Band minimum with Raman-type spin–orbit coupling, in a square lattice with plane group p4

A spin-½ particle in the infinite plane has H = p² + 1.5 p₁σy + σz + V, where p₁ and p₂ are the components of −i∇ along ∇x and across it (on the side of ∇y), and

V = −0.8 C₁ + 0.8 C₂
C₁ = cos x + cos y
C₂ = cos(2x + y) + cos(x − 2y)

Lengths are in units of a/2π and energies of (2πħ/a)²/2m, for a square of side a. Reciprocal vectors G = (h, j) have integer entries, and |G|² = h² + j². Bound its least energy E₁ over all Bloch vectors. Γ is the point k = 0.

Bounds are rounded outwards (lower ones down, upper ones up), and squared distances are rounded up. Percentages come from the printed numbers.

Term by term V ≥ −(0.8×2 + 0.8×2) = −3.2, and subdividing the cell proves V ≥ v = −2.11. First bound E₀, the least energy of p² + V, whose eigenfunction is positive and so fully symmetric.

function | t = p² | mean square
f₁ = 1 | 0 | 1
f₂ = cos x + cos y | 1 | 1
f₃ = cos x cos y | 2 | 1/4
f₄ = cos 2x + cos 2y | 4 | 1
f₅ = cos(2x + y) + cos(x − 2y) | 5 | 1
f₆ = cos 2x cos 2y | 8 | 1/4
f₇ = cos(3x + y) + cos(x − 3y) | 10 | 1

C₁f₁ = f₂
C₂f₁ = f₅
Vf₁ = −0.8 f₂ + 0.8 f₅
C₁f₂ = f₁ + 2 f₃ + (1/2) f₄
C₂f₂ = f₃ + (1/2) f₄ + f₆ + (1/2) f₇
Vf₂ = −0.8 f₁ − 0.8 f₃ + 0.8 f₆ + 0.4 f₇

Orthogonal to f₁ and f₂, p² + V ≥ t + v ≥ 2 − 2.11 = −0.11. So E = −0.662 is a lower bound if the Schur complement of p² + V − E on f₁ and f₂ is nonnegative. Each other function lowers that by at most the product of its couplings over t + v − E, which leaves [[a, b], [b, c]], with
a = 0.662 − 0.64/3.552 ≥ 0.4818
c = 1.662 − 0.16/0.552 − 0.16/6.552 − 0.16/8.552 ≥ 1.329
b = −0.8
As a > 0 and ac ≥ b², E₀ ≥ −0.662. From above, f₁ + u f₂ has energy (−1.6 u + u²)/(1 + u²), and u = 0.55 gives E₀ ≤ −0.443. More functions give −0.555 ≤ E₀ ≤ −0.554.

Without V the least energy is min [p² − √(2.25 p² + 1)] = −145/144, so E₁ ≥ −3.12. Multiplying the minimizing spinor plane wave by that eigenfunction gives E₁ ≤ E₀ − 145/144 ≤ −1.56. Completing squares, H = (p₁ + 0.75σy)² + p₂² − 0.5625 + 1σz + V. A gauge field, even a matrix one, can't bring the kinetic energy below that of the spinor's modulus, so this diamagnetic inequality gives E₁ ≥ E₀ − 0.5625 − 1 ≥ −2.12. Or give a share s of p² to the spin terms and the rest to V, and add the two parts' least energies. These rows include the best of s = 0.1, 0.2, …, 0.9:

s | spin part ≥ | lattice part ≥ | E₁ ≥
0.5 | −1.35 | −0.78 | −2.13
0.7 | −1.12 | −0.94 | −2.06
0.9 | −1.03 | −1.30 | −2.33

V's symmetries that keep the two axes, with the spin turned to match, leave 1/2 of the zone, a quadrilateral with corners X = (0, 1/2), X′ = (0, −1/2), M = (1/2, 1/2) and M′ = (1/2, −1/2). Keep 138 spinor waves, and use H ≥ p² − 1.5 |p| − 3.11 on the rest, with |p| ≥ |G| − max |k|, in a Schur complement at energy 0.5, to get a lower matrix. Cut the domain into cells, and let μ be the lower matrix's least eigenvalue at k, which is at most the lowest band there. For any point c, μ − |k − c|² is concave in k, so its least value at the corners bounds the whole cell. With rounded entries, eight triangles give E₁ ≥ −1.77:

corners | μ there | c | squared distance to c | least difference
(0, 0), X′, (1/4, 0) | −1.70, −1.62, −1.71 | (0.15, −0.17) | 0.06, 0.14, 0.04 | −1.76
X, (0, 0), (1/4, 0) | −1.62, −1.70, −1.71 | (0.15, 0.17) | 0.14, 0.06, 0.04 | −1.76
X, M, (1/8, 1/4) | −1.62, −1.64, −1.67 | (0.27, 0.38) | 0.09, 0.07, 0.04 | −1.71
(1/8, −1/4), X′, M′ | −1.67, −1.62, −1.64 | (0.27, −0.38) | 0.04, 0.09, 0.07 | −1.71
(1/8, 1/4), M, (1/4, 0) | −1.67, −1.64, −1.71 | (0.35, 0.19) | 0.06, 0.12, 0.05 | −1.76
(1/4, 0), (1/8, −1/4), M′ | −1.71, −1.67, −1.64 | (0.35, −0.19) | 0.05, 0.06, 0.12 | −1.76
(1/4, 0), (1/2, 0), M′ | −1.71, −1.72, −1.64 | (0.4, −0.17) | 0.06, 0.04, 0.12 | −1.77
(1/4, 0), M, (1/2, 0) | −1.71, −1.64, −1.72 | (0.4, 0.17) | 0.06, 0.12, 0.04 | −1.77

Ritz's value at (1/2, 0) gives E₁ ≤ −1.71730. The slack is the distance to the best upper bound, as a share of E₀ − E₁ ≈ 1.16. Now bisect the worst cell repeatedly, each half keeping its parent's bound if that is better. Here the corner values and distances aren't rounded.

method | E₁ ≥ | slack | time
diamagnetic | −2.12 | 35% | –
sharing, s = 0.7 | −2.06 | 30% | –
two triangles | −1.95 | 20% | 35 ms
eight triangles | −1.759 | 3.6% | 0.2 s
30 triangles | −1.7208 | 0.30% | 0.8 s
120 triangles | −1.71742 | 0.010% | 3.0 s

So −1.71742 ≤ E₁ ≤ −1.71730. At Γ the band is at least −1.700, so the minimum isn't there. The spin terms gain between 1.15 and 1.16 times what they do without V. At other couplings:

spin–orbit terms times | E₀ − E₁ | without V | a near-best k
0.5 | [1.02, 1.03] | 1.00 | (0, 0)
1 | [1.16, 1.17] | 1.01 | (0.50, 0)
1.5 | [1.52, 1.53] | 1.46 | (0, 0)